Interstitial ordering on the tetragonal lattice of chains, with a hard core, V₂, V₃, V₃′ and V₄

The infinite tetragonal lattice of chains consists of the integer points (x, y, z), with metric R² = 3x² + 3y² + z². Each site has an occupation n = 0 or 1, and H = Σ V nᵢnⱼ, counting each pair once, with couplings labelled by symmetry class. No two particles may form a pair of class 1. The particles model guest atoms in the parallel tunnels of a framework, ignoring any lower symmetry of the host.

class | R² | example | pairs per site
1 | 1 | (0,0,0) to (0,0,1) | 1
2 | 3 | (0,0,0) to (1,0,0) | 2
3 | 4 | (0,0,0) to (1,0,1), Δz = ±1 | 4
3′ | 4 | (0,0,0) to (0,0,2), Δz = ±2 | 1
4 | 6 | (0,0,0) to (1,1,0) | 2

Bound the least energy per site E₀ at each filling θ from 0 to close packing, for (V₂, V₃, V₃′, V₄) = (−5, 1, 2, 3), (8, 1, 5, 5), (12, 9, 8, 2), (5, 3, 2, 2), (10, 7, 9, 3) and (6, 4, 2, 1).

With spatial averages θ = ⟨n⟩ and P = ⟨nᵢnⱼ⟩, the energy per site is E = 2V₂P₂ + 4V₃P₃ + V₃′P₃′ + 2V₄P₄. An inequality that holds in every state of a small cluster can be averaged over all the cluster's symmetry images. That makes it a linear constraint on these moments in any configuration, periodic or not. Below, a, b, c, … are the values on a cluster's sites, in order, and brackets give the classes of their pairs. Coexisting domains of two structures attain the chord between their points (θ, E). Kanamori's method proves a chord to be E₀ by writing E minus the chord as a sum of nonnegative terms.

For (−5, 1, 2, 3), E = −10P₂ + 4P₃ + 2P₃′ + 6P₄. A search of periodic cells suggests these structures, with moments (θ, P₂, P₃, P₃′, P₄):
I: the empty lattice; (0, 0, 0, 0, 0); E = 0
II: particles only where 2y + z ≡ 0 mod 4 (4-site cell); (1/4, 1/8, 0, 0, 0); E = −5/4
III: particles only where z ≡ 0 mod 3 (3-site cell); (1/3, 1/3, 0, 0, 1/3); E = −4/3
IV: particles only where z ≡ 0 mod 2 (2-site cell); (1/2, 1/2, 0, 1/2, 1/2); E = −1

On the right triangle a (0,0,0), b (1,0,0), c (0,1,0) [ab, ac in class 2; bc in 4], the integer N = b+c−a has ⟨N⟩ = θ and ⟨N²⟩ = 3θ − 4P₂ + 2P₄, so N(N−1) ≥ 0 gives L₁ = θ − 2P₂ + P₄ ≥ 0.
Chord I–II is exact, as E + 5θ = 5L₁ + 4P₃ + 2P₃′ + P₄ ≥ 0.
On the tetrahedron a (0,0,−1), b (1,0,0), c (0,1,0), d (0,0,1) [ab, ac, bd, cd in 3; ad in 3′; bc in 4], N = a+b+c+d has ⟨N⟩ = 4θ and ⟨N²⟩ = 4θ + 8P₃ + 2P₃′ + 2P₄, so (N−1)(N−2) ≥ 0 gives L₂ = 1 − 4θ + 4P₃ + P₃′ + P₄ ≥ 0.
Chord II–III is exact, as E − (−θ − 1) = 5L₁ + L₂ + P₃′ ≥ 0.
On (0,0,0), (0,0,1), (0,0,2) [ab, bc excluded; ac in 3′], (a+b+c−1)(a+b+c−2) ≥ 0 gives L₃ = 1 − 3θ + P₃′ ≥ 0.
Chord III–IV is exact, as E − (2θ − 2) = 5L₁ + L₂ + L₃ ≥ 0.
On (0,0,0), (0,0,2) [in class 3′], L₄ = ⟨b(1−a)⟩ = θ − P₃′ ≥ 0.
Also 1/2 − θ = (1/2)L₃ + (1/2)L₄, so IV is close-packed.

So at chemical potential μ the ground state has θ = 1/4 for −5 < μ < −1 and θ = 1/3 for −1 < μ < 2. A linear program at fixed θ also bounds E₀, starting from the range that the one-site moment leaves each term alone (Fréchet's inequalities). The table gives its bound at the θ of II, III and IV as larger clusters are admitted, and the worst gap there, relative to |E| = 4/3 of III.

θ | 1/4 | 1/3 | 1/2 | gap
each term alone (Fréchet) | −5/2 | −10/3 | −5 | 300%
plus L on ≤ 3 sites | −5/4 | −5/3 | −3/2 | 38%
plus L on ≤ 4 sites | −5/4 | −4/3 | −1 | 0

For (8, 1, 5, 5), E = 16P₂ + 4P₃ + 5P₃′ + 10P₄. The candidates are:
I: θ = 0, E = 0
V: particles only where 2x + 3y − z ≡ 0 mod 6 (6-site cell); (1/6, 0, 0, 0, 0); E = 0
VI: particles only where x + 2y − z ≡ 0 mod 4 (4-site cell); (1/4, 0, 1/16, 0, 0); E = 1/4
VII: particles only where x + 3y + 2z ≡ 0, 1 mod 6 (6-site cell); (1/3, 1/12, 1/8, 0, 0); E = 11/6
VIII: particles only at (0,0,0), (1,0,0), (0,1,1), (1,0,2), (1,1,2), (0,0,3), with periods (2,0,0), (0,2,0), (1,1,4) (16-site cell); (3/8, 1/8, 1/8, 1/8, 0); E = 25/8
IX: particles only where y + z ≡ 0 mod 2 (2-site cell); (1/2, 1/4, 1/4, 1/2, 0); E = 15/2

Chord I–V is exact, as E = 16P₂ + 4P₃ + 5P₃′ + 10P₄ ≥ 0.
On a (0,0,0), b (1,0,0), c (0,1,0), d (1,1,0), e (0,0,1), f (1,0,1), g (0,1,1), k (1,1,1), l (0,0,2), add these lines, whose means follow the arrows:
  k − (a + b + c + d + e + f + g) → −6θ
  ab + ac + bd + cd + ef + eg + fk + gk → 8P₂
  af + ag + be + bk + ce + ck + df + dg → 8P₃
  2al → 2P₃′
  ad + bc + fg − ek → 2P₄
  bg + cf + de − ak − 2kl → 0, in a further class 5′, with R² = 7
Over 135 allowed states the least sum is −1, so L₅ = 1 − 6θ + 8P₂ + 8P₃ + 2P₃′ + 2P₄ ≥ 0.
Chord V–VI is exact, as E − (3θ − 1/2) = (1/2)L₅ + 12P₂ + 4P₃′ + 9P₄ ≥ 0.
On the square a (0,0,0), b (1,0,0), c (0,1,0), d (1,1,0) [ab, ac, bd, cd in 2; ad, bc in 4], N = a+b+c+d has ⟨N⟩ = 4θ and ⟨N²⟩ = 4θ + 8P₂ + 4P₄, so (N−1)(N−2) ≥ 0 gives L₆ = 1 − 4θ + 4P₂ + 2P₄ ≥ 0.
On a (0,0,−1), b (0,0,0), c (1,0,0), d (0,1,0), e (0,0,1) [ab, be excluded; bc, bd in 2; ac, ad, ce, de in 3; ae in 3′; cd in 4], N = a+b+c+d+e has ⟨N⟩ = 5θ and ⟨N²⟩ = 5θ + 4P₂ + 8P₃ + 2P₃′ + 2P₄, so (N−1)(N−2) ≥ 0 gives L₇ = 1 − 5θ + 2P₂ + 4P₃ + P₃′ + P₄ ≥ 0.
Chord VI–VII is exact, as E − (19θ − 9/2) = (7/2)L₆ + L₇ + 4P₃′ + 2P₄ ≥ 0.
Chord VII–VIII is exact, as E − (31θ − 17/2) = 4L₃ + (7/2)L₆ + L₇ + 2P₄ ≥ 0.
On the rectangle a (0,0,0), b (1,0,0), c (0,0,1), d (1,0,1) [ac, bd excluded; ab, cd in 2; ad, bc in 3], N = a+b+c+d has ⟨N⟩ = 4θ and ⟨N²⟩ = 4θ + 4P₂ + 4P₃, so (N−1)(N−2) ≥ 0 gives L₈ = 1 − 4θ + 2P₂ + 2P₃ ≥ 0.
Chord VIII–IX is exact, as E − (35θ − 10) = 5L₃ + 3L₆ + 2L₈ + 4P₄ ≥ 0.
So θ = 1/6 for 0 < μ < 3, θ = 1/4 for 3 < μ < 19, θ = 1/3 for 19 < μ < 31 and θ = 3/8 for 31 < μ < 35. At θ = 1/2 the linear program's bound, with Fréchet's inequalities always kept, drops from 15/2 to 5 without L₃, 9/2 without L₆ and 7 without L₈. No other single L matters there.

For (12, 9, 8, 2), E = 24P₂ + 36P₃ + 8P₃′ + 4P₄. The candidates are:
I: θ = 0, E = 0
V: θ = 1/6, E = 0
X: particles only where 2x + 2y + z ≡ 0 mod 4 (4-site cell); (1/4, 0, 0, 0, 1/4); E = 1
VIII: θ = 3/8, E = 17/2
IV: θ = 1/2, E = 18

Chord I–V is exact, as E = 24P₂ + 36P₃ + 8P₃′ + 4P₄ ≥ 0.
Chord V–X is exact, as E − (12θ − 2) = 2L₅ + 8P₂ + 20P₃ + 4P₃′ ≥ 0.
On a (0,0,−1), b (0,0,0), c (1,0,0), d (0,0,1) [ab, bd excluded; bc in 2; ac, cd in 3; ad in 3′], N = a+b+c+d has ⟨N⟩ = 4θ and ⟨N²⟩ = 4θ + 2P₂ + 4P₃ + 2P₃′, so (N−1)(N−2) ≥ 0 gives L₉ = 1 − 4θ + P₂ + 2P₃ + P₃′ ≥ 0.
Chord X–VIII is exact, as E − (60θ − 14) = 4L₇ + 6L₈ + 4L₉ ≥ 0.
On the tetrahedron a (0,0,0), b (1,1,0), c (1,0,1), d (0,1,1) [ac, ad, bc, bd in 3; ab, cd in 4], N = a+b+c+d has ⟨N⟩ = 4θ and ⟨N²⟩ = 4θ + 8P₃ + 4P₄, so (N−1)(N−2) ≥ 0 gives L₁₀ = 1 − 4θ + 4P₃ + 2P₄ ≥ 0.
Chord VIII–IV is exact, as E − (76θ − 20) = 4L₃ + 10L₈ + 4L₉ + 2L₁₀ ≥ 0.
So θ = 1/6 for 0 < μ < 12, θ = 1/4 for 12 < μ < 60 and θ = 3/8 for 60 < μ < 76. At θ = 1/2 the linear program's bound drops from 18 to 17 without L₃ and 44/3 without L₈. No other single L matters there.

For (5, 3, 2, 2), E = 10P₂ + 12P₃ + 2P₃′ + 4P₄. The candidates are:
I: θ = 0, E = 0
V: θ = 1/6, E = 0
XI: particles only at (0,0,0), with periods (0,0,2), (1,1,1), (1,−1,1) (4-site cell); (1/4, 0, 0, 1/4, 0); E = 1/2
VIII: θ = 3/8, E = 3
IX: θ = 1/2, E = 13/2

Chord I–V is exact, as E = 10P₂ + 12P₃ + 2P₃′ + 4P₄ ≥ 0.
Chord V–XI is exact, as E − (6θ − 1) = L₅ + 2P₂ + 4P₃ + 2P₄ ≥ 0.
Chord XI–VIII is exact, as E − (20θ − 9/2) = (1/2)L₆ + 2L₇ + 2L₈ + P₄ ≥ 0.
Chord VIII–IX is exact, as E − (28θ − 15/2) = 2L₃ + 5L₈ + (1/2)L₁₀ + 3P₄ ≥ 0.
So θ = 1/6 for 0 < μ < 6, θ = 1/4 for 6 < μ < 20 and θ = 3/8 for 20 < μ < 28. At θ = 1/2 the linear program's bound drops from 13/2 to 6 without L₃ and 16/3 without L₈. No other single L matters there.

For (10, 7, 9, 3), E = 20P₂ + 28P₃ + 9P₃′ + 6P₄. The candidates are:
I: θ = 0, E = 0
V: θ = 1/6, E = 0
X: θ = 1/4, E = 3/2
VII: θ = 1/3, E = 31/6
VIII: θ = 3/8, E = 57/8
IX: θ = 1/2, E = 33/2

Chord I–V is exact, as E = 20P₂ + 28P₃ + 9P₃′ + 6P₄ ≥ 0.
On the sites of L₅, add:
  k − (a + b + c + d + e + f + g) → −6θ
  ab + ac + bd + cd + ef + eg → 6P₂
  af + ag + be + bk + ce + ck + df + dg + fl + gl → 10P₃
  2al → 2P₃′
  ad + bc + fg − ek → 2P₄
  bg + cf + de − ak − 2kl → 0, in class 5′
Over 135 allowed states the least sum is −1, so L₁₁ = 1 − 6θ + 6P₂ + 10P₃ + 2P₃′ + 2P₄ ≥ 0.
Chord V–X is exact, as E − (18θ − 3) = L₅ + 2L₁₁ + 3P₃′ ≥ 0.
On the sites of L₅, add:
  −2(a + b + c + d + e + f + g) → −14θ
  ab + ac + bd + cd + ef + eg + fk + gk → 8P₂
  af + ag + be + bk + ce + ck + df + dg → 8P₃
  2al → 2P₃′
  ad + bc + fg − ek → 2P₄
  bg + cf + de − ak − 2kl → 0, in class 5′
Over 135 allowed states the least sum is −3, so L₁₂ = 3 − 14θ + 8P₂ + 8P₃ + 2P₃′ + 2P₄ ≥ 0.
Chord X–VII is exact, as E − (44θ − 19/2) = 3L₇ + 2L₉ + (3/2)L₁₂ + P₃′ ≥ 0.
Chord VII–VIII is exact, as E − (47θ − 21/2) = (1/2)L₆ + 3L₇ + 4L₉ + L₁₂ ≥ 0.
Chord VIII–IX is exact, as E − (75θ − 21) = 9L₃ + 10L₈ + 2L₁₀ + 2P₄ ≥ 0.
So θ = 1/6 for 0 < μ < 18, θ = 1/4 for 18 < μ < 44, θ = 1/3 for 44 < μ < 47 and θ = 3/8 for 47 < μ < 75. At θ = 1/2 the linear program's bound drops from 33/2 to 57/4 without L₃ and 27/2 without L₈. No other single L matters there.

For (6, 4, 2, 1), E = 12P₂ + 16P₃ + 2P₃′ + 2P₄. The candidates are:
I: θ = 0, E = 0
V: θ = 1/6, E = 0
X: θ = 1/4, E = 1/2
VIII: θ = 3/8, E = 15/4
IX: θ = 1/2, E = 8

Chord I–V is exact, as E = 12P₂ + 16P₃ + 2P₃′ + 2P₄ ≥ 0.
Chord V–X is exact, as E − (6θ − 1) = L₅ + 4P₂ + 8P₃ ≥ 0.
Chord X–VIII is exact, as E − (26θ − 6) = 2L₇ + 4L₈ ≥ 0.
Chord VIII–IX is exact, as E − (34θ − 9) = 2L₃ + 6L₈ + L₁₀ ≥ 0.
So θ = 1/6 for 0 < μ < 6, θ = 1/4 for 6 < μ < 26 and θ = 3/8 for 26 < μ < 34. At θ = 1/2 the linear program's bound drops from 8 to 15/2 without L₃ and 6 without L₈. No other single L matters there.

The searches whose results were kept took 0.4 s, with candidate clusters and inequalities already listed.